Which solvable potential comes closest to a harmonic trap with a Gaussian dimple?

In the continuum in three dimensions, H = −½∇² + V(r) (ħ = 1, unit mass), with V(r) = r²/2 − 5e^(−2r²). With n radial nodes, bound the levels (n = 0, ℓ = 3), (n = 1, ℓ = 2), (n = 2, ℓ = 1) and (n = 2, ℓ = 3) by pointwise comparison with solvable potentials. Errors, in brackets, are relative to the kinetic energy.

Bounds are rounded outwards (lower ones down, upper ones up). Errors and the gap come from the printed numbers.

Let U be V plus the centrifugal term. If U − W ≥ c everywhere, min–max puts each level above c plus W's level, and U − W ≤ c puts it below. Each c is proved in interval arithmetic, for rounded parameters. Only some of the forms tried are listed. On each side the last is the best, leaving aside any that barely improves on a simpler one. Errors are measured from the middle of the node count's interval.

For n = 0, ℓ = 3, U = r²/2 − 5e^(−2r²) + 6/r², and a validated node count gives 4.4606 < E < 4.4607, with a kinetic energy near 2.31.
- The Coulomb form, W = ½[s(s − 1)/r² − b/r], has the level ½[−b²/(2n + 2s)²]. With s = 4 and b = 16: W = 6/r² − 8/r and U − W ≥ 5.998, tightest at r ≈ 2.0. Adding ½[−(16/8)²] ≈ −2.000 gives E ≥ 3.99 (20%).
- The pseudoharmonic form, W = ½[s(s − 1)/r² + b²r²], has the level ½[b(4n + 2s + 1)]. With s = 3.64 and b = 0.944: W = 4.8048/r² + 0.445568r² and U − W ≥ 0.5096, tightest at r ≈ 0.82 and 2.2. Adding ½[0.944·8.28] ≈ 3.9082 gives E ≥ 4.417 (1.9%).
- From below, the search found no gain from moving s away from 4 in the Coulomb form.
- Oscillator, with s = 4 and b = 1: W = 6/r² + 0.5r² and U − W ≤ 0, tightest at r = ∞. Adding ½[1·9] ≈ 4.5000 gives E ≤ 4.500 (1.7%).
- From above, the search found no gain from moving s away from 4 in the oscillator form.
The gap is 3.6%. This is how far the two best curves lie from U:
r | 1.1 | 1.5 | 2 | 2.6 | 3.1
probability inside r | 2% | 14% | 49% | 87% | 98%
pseudoharmonic, below | 0.0994 | 0.0885 | 0.0053 | 0.0352 | 0.1379
oscillator, above | 0.4446 | 0.0555 | 0.0017 | 7×10⁻⁶ | 2×10⁻⁸

For n = 1, ℓ = 2, U = r²/2 − 5e^(−2r²) + 3/r², and a validated node count gives 5.2899 < E < 5.2900, with a kinetic energy near 2.96.
- Coulomb, with s = 3 and b = 15.9: W = 3/r² − 7.95/r and U − W ≥ 5.973, tightest at r ≈ 2.0. Adding ½[−(15.9/8)²] ≈ −1.975 gives E ≥ 3.99 (44%).
- Pseudoharmonic, with s = 2.51 and b = 0.972: W = 1.89505/r² + 0.472392r² and U − W ≥ 0.3493, tightest at r ≈ 0.78 and 2.5. Adding ½[0.972·10.02] ≈ 4.8697 gives E ≥ 5.219 (2.4%).
- Oscillator, with s = 3 and b = 1: W = 3/r² + 0.5r² and U − W ≤ 0, tightest at r = ∞. Adding ½[1·11] ≈ 5.500 gives E ≤ 5.50 (7.1%).
- The trigonometric Rosen–Morse form, W = ½[s(s − 1)α²/sin²(αr) − bα cot(αr)], has the level ½[−b²/(2n + 2s)² + α²(n + s)²] inside a wall at π/α. With α = 0.66, s = 3.2 and b = 7.5: W = 1.533312/sin²(0.66r) − 2.475 cot(0.66r) and U − W ≤ 1.949, tightest at r ≈ 1.1 and 2.9. Adding ½[2.772² − (7.5/8.4)²] ≈ 3.443 gives E ≤ 5.40 (3.7%).

For n = 2, ℓ = 1, U = r²/2 − 5e^(−2r²) + 1/r², and a validated node count gives 6.085 < E < 6.086, with a kinetic energy near 3.42.
- Pseudoharmonic, with s = 1.1 and b = 0.999: W = 0.055/r² + 0.4990005r² and U − W ≥ 0.05, tightest at r ≈ 0.72 and 5.5. Adding ½[0.999·11.2] ≈ 5.594 gives E ≥ 5.64 (13%).
- The Pöschl–Teller form, W = ½[α²s(s − 1)/sinh²(αr) − α²b(b + 1) sech²(αr)], has the level ½[−α²(b − s − 2n)²] if b > s + 2n. With α = 0.2, s = 1.53 and b = 30.2: W = 0.016218/sinh²(0.2r) − 18.8448 sech²(0.2r) and U − W ≥ 17.977, tightest at r ≈ 0.60 and 2.9. Adding ½[−(0.2·24.67)²] ≈ −12.172 gives E ≥ 5.80 (8.3%).
- Oscillator, with s = 2 and b = 1: W = 1/r² + 0.5r² and U − W ≤ 0, tightest at r = ∞. Adding ½[1·13] ≈ 6.500 gives E ≤ 6.50 (12%).
- Trigonometric Rosen–Morse, with α = 0.66, s = 2.39 and b = 8.56: W = 0.72355338/sin²(0.66r) − 2.8248 cot(0.66r) and U − W ≤ 2.542, tightest at r ≈ 0.38, 1.0 and 3.1. Adding ½[2.8974² − (8.56/8.78)²] ≈ 3.722 gives E ≤ 6.27 (5.4%).

For n = 2, ℓ = 3, U = r²/2 − 5e^(−2r²) + 6/r², and a validated node count gives 8.3814 < E < 8.3815, with a kinetic energy near 4.38.
- Coulomb, with s = 4 and b = 29.3: W = 6/r² − 14.65/r and U − W ≥ 8.98, tightest at r ≈ 2.4. Adding ½[−(29.3/12)²] ≈ −2.981 gives E ≥ 5.99 (55%).
- Pseudoharmonic, with s = 3.69 and b = 0.988: W = 4.96305/r² + 0.488072r² and U − W ≥ 0.2224, tightest at r ≈ 0.75 and 3.1. Adding ½[0.988·16.38] ≈ 8.0917 gives E ≥ 8.314 (1.5%).
- Trigonometric Rosen–Morse, with α = 0.53, s = 4.83 and b = 15: W = 2.598170505/sin²(0.53r) − 3.975 cot(0.53r) and U − W ≤ 2.635, tightest at r ≈ 1.2 and 3.5. Adding ½[3.6199² − (15/13.66)²] ≈ 5.949 gives E ≤ 8.59 (4.8%).
- Oscillator, with s = 4 and b = 1: W = 6/r² + 0.5r² and U − W ≤ 0, tightest at r = ∞. Adding ½[1·17] ≈ 8.500 gives E ≤ 8.50 (2.7%).

By these comparisons, the step from (n = 0, ℓ = 3) up to (n = 1, ℓ = 2) is between 0.71 and 0.99, which proves their order.